Sturmian bounds for H₆⁵⁺ as a piece of the body-centred cubic lattice

Nuclei 1–6, each of charge 1, are fixed at (0,0,0), (0,0,2), (0,0,4), (1,1,1), (1,1,3) and (1,1,5), in units of 1.5/√3. An electron in ℝ³, at distances r₁, …, r₆ from them, has H = −½Δ − 1/r₁ − … − 1/r₆ in atomic units. We enclose its ground energy E.

Bounds are rounded outwards (lower ones down, upper ones up), and the ratios Mv/v up for E's lower bound and down for its upper one. Gaps and percentages of −E come from the printed bounds.

The point group C₂h makes the sites within {1,6}, {2,5} and {3,4} equivalent. The table gives the distances Rᵢⱼ, the potential of the other charges Zⱼ, and ⟨H⟩ (rounded up) in each nucleus's own 1s orbital. Distances, overlaps and matrices are shown rounded, but used unrounded.
site | to 1 | to 2 | to 3 | to 4 | to 5 | to 6 | Σ Zⱼ/Rᵢⱼ | 1s energy
1 | 0 | 1.73 | 3.46 | 1.5 | 2.87 | 4.5 | 2.10 | −2.46
2 | 1.73 | 0 | 1.73 | 1.5 | 1.5 | 2.87 | 2.84 | −3.06
3 | 3.46 | 1.73 | 0 | 2.87 | 1.5 | 1.5 | 2.55 | −2.82
Site 2 gives E ≤ −3.06, and merging all 6 units of charge gives E ≥ −18.

In the inner product of −½Δ + k²/2, k/rᵢ = Σₙ Pᵢₙ/n, where Pᵢₙ projects on the n² Sturmians of shell n about site i (hydrogen orbitals, all with exponent k). So H ≥ −k²/2 exactly when K = Σ ZᵢPᵢₙ/n is at most k (Birman–Schwinger). Past shell N, replacing 1/n by 1/(N+1) raises K and gives a lower bound on E, while replacing it by 0 gives an upper bound. As Σₙ Pᵢₙ = 1, either leaves a finite matrix.

For N = 1, K ≤ 3 + ½Σ ZᵢPᵢ₁, and that sum's nonzero eigenvalues are those of Mᵢⱼ = S(Rᵢⱼ)Zⱼ, with the overlap S(R) = (1+kR)e^(−kR). For a positive v, the top one lies between the least and greatest (Mv)ᵢ/vᵢ (Collatz–Wielandt). At k = 3.6, S(1.5) = 0.029, S(1.73) = 0.014 and the rest are under 0.0005. Here are M, with its columns summed over equivalent sites, and a v:
M | 1,6 | 2,5 | 3,4 | v | Mv/v
1 | 1.000 | 0.015 | 0.029 | 1 | 1.044
2 | 0.015 | 1.029 | 0.043 | 1 | 1.087
3 | 0.029 | 0.043 | 1.000 | 1 | 1.073
So K ≤ 3 + 1.087/2 ≤ 3.6, and E ≥ −6.48.
For the upper bound, K ≥ Σ ZᵢPᵢ₁. At k = 1.75, S(1.5) = 0.263, S(1.73) = 0.195, S(2.87) = 0.040, S(3.46) = 0.016 and S(4.5) = 0.0034. Here are M, with its columns summed over equivalent sites, and a v:
M | 1,6 | 2,5 | 3,4 | v | Mv/v
1 | 1.003 | 0.234 | 0.279 | 3 | 1.765
2 | 0.234 | 1.263 | 0.457 | 5 | 1.768
3 | 0.279 | 0.457 | 1.040 | 4 | 1.820
So K reaches 1.765 ≥ 1.75, and E ≤ −1.53125.

More shells, with k tuned, give these bounds in interval arithmetic. Only functions invariant under C₂h are needed, as the ground state is positive.
N | functions | tail 6/(N+1) | lower | upper | gap/(−E) | time
1 | 3 | 3 | −6.27 | −1.56 | 134% | 10 ms
2 | 12 | 2 | −4.13 | −2.37 | 50% | 10 ms
3 | 30 | 3/2 | −3.69 | −2.96 | 21% | 10 ms
4 | 60 | 6/5 | −3.58 | −3.29 | 8.2% | 20 ms
6 | 168 | 6/7 | −3.533 | −3.485 | 1.4% | 40 ms
8 | 360 | 2/3 | −3.525 | −3.508 | 0.48% | 0.1 s
12 | 1092 | 6/13 | −3.5210 | −3.5159 | 0.15% | 1.5 s
14 | 1680 | 2/5 | −3.5204 | −3.5171 | 0.094% | 3.5 s
From N = 8 to 14 the gap falls like N^−2.9. The upper bound passes site 2's −3.06 by N = 4. An uncertified Ritz calculation in 294 Gaussians gives −3.5192.

A cut only misprices the weight beyond it. Here, uncertified, are the N = 14 trial state's weights ⟨Pᵢₙ⟩ in percent, the Gaussians' ⟨1/rᵢ⟩ = −∂E/∂Zᵢ, and the same derivative of the N = 2 lower bound.
site | n=1 | 2 | 3 | 4 | 5 | 6 | n>6 | ⟨1/rᵢ⟩ | at N=2
1 | 2.9 | 10.6 | 24.1 | 28.2 | 18.4 | 8.6 | 7.2 | 0.483 | 0.868
2 | 31.9 | 36.8 | 22.6 | 6.0 | 1.2 | 0.4 | 1.1 | 0.989 | 1.27
3 | 13.6 | 26.4 | 31.5 | 18.8 | 5.8 | 1.7 | 2.2 | 0.722 | 1.07
So ⟨−½Δ⟩ ≈ −3.519 + 2×0.483 + 2×0.989 + 2×0.722 ≈ 0.87. Cutting only some sites from 8 shells to 2 drops the lower bound from −3.525 to −3.819 for {1,6} (8.4% of −E), −3.647 for {3,4} (3.5%) and −3.568 for {2,5} (1.2%).

Taking one nucleus away, with the others fixed, releases its repulsion less the rise in E:
removed | N | new E | repulsion lost | net energy released
1 | 12 | [−3.0945, −3.0907] | [2.1030, 2.1031] | [1.6733, 1.6805]
2 | 10 | [−2.7355, −2.7266] | [2.8361, 2.8362] | [2.042, 2.055]
3 | 10 | [−2.9368, −2.9290] | [2.5475, 2.5476] | [1.956, 1.968]
Losing nucleus 2 provably releases most among these.